Lower bounds from smaller clusters, for a biexciton with hole masses 2 and 1 and electron masses 10 and 1.5

Four point charges move in continuous three-dimensional space, with H = Σ pᵢ²/2mᵢ + Σᵢ<ⱼ qᵢqⱼ/rᵢⱼ and ħ = 1. Particles 1 to 4 have charges −1, +1, −1, +1 and masses 10, 2, 1.5, 1. E is the bottom of the spectrum, at zero total momentum. Labels such as 12 name groups of particles. Bound E by splitting H.

Bounds are rounded outwards (lower ones down, upper ones up), with the hydrogen molecules' inverse masses rounded down. Gaps, and percentages of them, come from the printed numbers.

If H is split into pieces, E is at least the sum of their ground energies. An attraction −g/r with kinetic energy νk²/2, where the momentum k is conjugate to the separation, has the ground energy −g²/(2ν). An isolated pair has ν = 1/mᵢ + 1/mⱼ:
attracting pairs | g | ν | energy alone
12 | 1 | 0.6 | −5/6
14 | 1 | 1.1 | −5/11
23 | 1 | 7/6 | −3/7
34 | 1 | 5/3 | −0.3

Drop the repulsions (13, 24) and divide each particle's kinetic energy equally among its attractions. Rounded down, the pairs get ν₁₂ = 0.3; ν₁₄ = 0.55; ν₂₃ = 7/12; ν₃₄ = 5/6, so E ≥ −½[1/0.3 + 1/0.55 + 1/(7/12) + 1/(5/6)] ≥ −4.0330. Better, particle 1 gives 0.67 to 12 and 0.33 to 14; 2 gives all to 12; 3 gives 0.85 to 23 and 0.15 to 34; 4 gives 0.53 to 14 and 0.47 to 34. Then ν₁₂ = 0.567; ν₁₄ = 0.563; ν₂₃ = 17/30; ν₃₄ = 0.57, and E ≥ −½[1/0.567 + 1/0.563 + 1/(17/30) + 1/0.57] ≥ −3.5295.

At zero total momentum p₁ can be eliminated, and any combination Σcₙpₙ with cⱼ − cᵢ = 1 (and c₁ = 0) is conjugate to the separation of i and j. A semidefinite program picks
k₁₂ = p₂ + 0.396p₃ + 0.189p₄, ν₁₂ = 0.531
k₁₄ = 0.085p₂ + 0.251p₃ + p₄, ν₁₄ = 0.793
k₂₃ = −0.27p₂ + 0.73p₃ + 0.165p₄, ν₂₃ = 0.796
k₃₄ = −0.066p₂ − 0.47p₃ + 0.53p₄, ν₃₄ = 0.942
To three decimals, Σνk² is 0.599p₂² + 0.766p₃² + 1.098p₄² + 0.199p₂·p₃ + 0.199p₂·p₄ + 0.2p₃·p₄, and twice the kinetic energy is 0.6p₂² + 0.767p₃² + 1.1p₄² + 0.2p₂·p₃ + 0.2p₂·p₄ + 0.2p₃·p₄. Unrounded, the latter minus the former is positive semidefinite. So E ≥ −½[1/0.531 + 1/0.793 + 1/0.796 + 1/0.942] ≥ −2.7311.

A triple can also keep part of a repulsion. Each takes a positive part of the kinetic form, which fixes its three ν (rounded here, with their shares of the isolated values; the rest of each is spent in triples that lack that pair). Its energy is at least inf (hφ)/φ for its Hamiltonian h and any φ > 0 (Barta). Here log φ is a polynomial of 255 terms in compactified distances, and Bernstein expansions verify the infimum. With optimized shares:
124: potential −0.51/r₁₂ − 0.73/r₁₄ + 0.66/r₂₄, with ν₁₂ = 0.2938 (49%), ν₁₄ = 0.5785 (53%), ν₂₄ = 0.4628 (31%). Its pair 14 alone would have −0.4606, and the triple is above −0.46465.
123: potential −0.49/r₁₂ − 0.71/r₂₃ + 0.71/r₁₃, with ν₁₂ = 0.3034 (51%), ν₂₃ = 0.6240 (53%), ν₁₃ = 0.1040 (14%). Its pair 23 alone would have −0.4039, and the triple is above −0.40713.
234: potential −0.29/r₂₃ − 0.51/r₃₄ + 0.34/r₂₄, with ν₂₃ = 0.3992 (34%), ν₃₄ = 0.7360 (44%), ν₂₄ = 0.0857 (5.7%). Its pair 34 alone would have −0.1767, and the triple is above −0.17765.
134: potential −0.27/r₁₄ − 0.49/r₃₄ + 0.29/r₁₃, with ν₁₄ = 0.4186 (38%), ν₃₄ = 0.7395 (44%), ν₁₃ = 0.0661 (8.6%). Its pair 34 alone would have −0.1623, and the triple is above −0.17083.
So E ≥ −0.46465 − 0.40713 − 0.17765 − 0.17083 ≥ −1.2203.

Alternatively, keep all six forces. At each distance R of its nuclei, a hydrogen molecule's electrons lie above the clamped curve W(R), which includes 1/R and is bounded below separately. Let −ε(s) be the resulting lower bound on the nuclear motion sk²/2 + W, so that ε(0) = 1.1746. Reversing all charges, let 2 and 4 play the molecule's electrons, with an inverse mass of at least a = 0.5, and keep only the relative motion of 1 and 3, whose inverse masses, rounded down, add up to ν = 0.7666. Scaling gives s = ν/a ≥ 1.5, and E ≥ −ε/a = −1.0118/0.5 ≥ −2.0236. Better, give a share θ of the whole potential to this molecule, with a = 0.5, and the rest to a second, of opposite charges, in which 1 and 3 play the electrons, with inverse mass b = 0.1. What is left lets the nuclei vibrate with s = (0.7666 − 2b)/a ≥ 1.1 and (1.5 − 2a)/b ≥ 5. So E ≥ −1.0118θ²/a − 1.0118(1 − θ)²/b, whose maximum, near θ = 0.833, is at least −1.6864. The value ε = 1.0118 isn't set by the well, but is all that is proved about W beyond R = 170.

From above, the separately calculated fragments 12 + 34 give E ≤ −1.1333, which 200 correlated Gaussians don't improve. Relative to that energy:
pieces | E ≥ | gap | seconds
pairs, equal shares | −4.0330 | 256% | –
pairs, tuned shares | −3.5295 | 211% | –
pairs, mixed momenta | −2.7311 | 141% | 0.03
triples | −1.2203 | 7.7% | 93
one hydrogen molecule | −2.0236 | 79% | –
two hydrogen molecules | −1.6864 | 49% | –
Thus −1.2203 ≤ E ≤ −1.1333, from the row for triples. Triples close 95% of the gap that pairs leave.

The rest is uncertified. The triples' own trial energies add up to −1.2113, so up to about 10% of their gap comes from bounding them, and the rest from the splitting. With the repulsions dropped, the best triples would give about −2.64. The last column is the loss, relative to |E|, of the best splitting without that triple and its copies.
triple | loss without it
124 | 23%
123 | 30%
234 | 11%
134 | 11%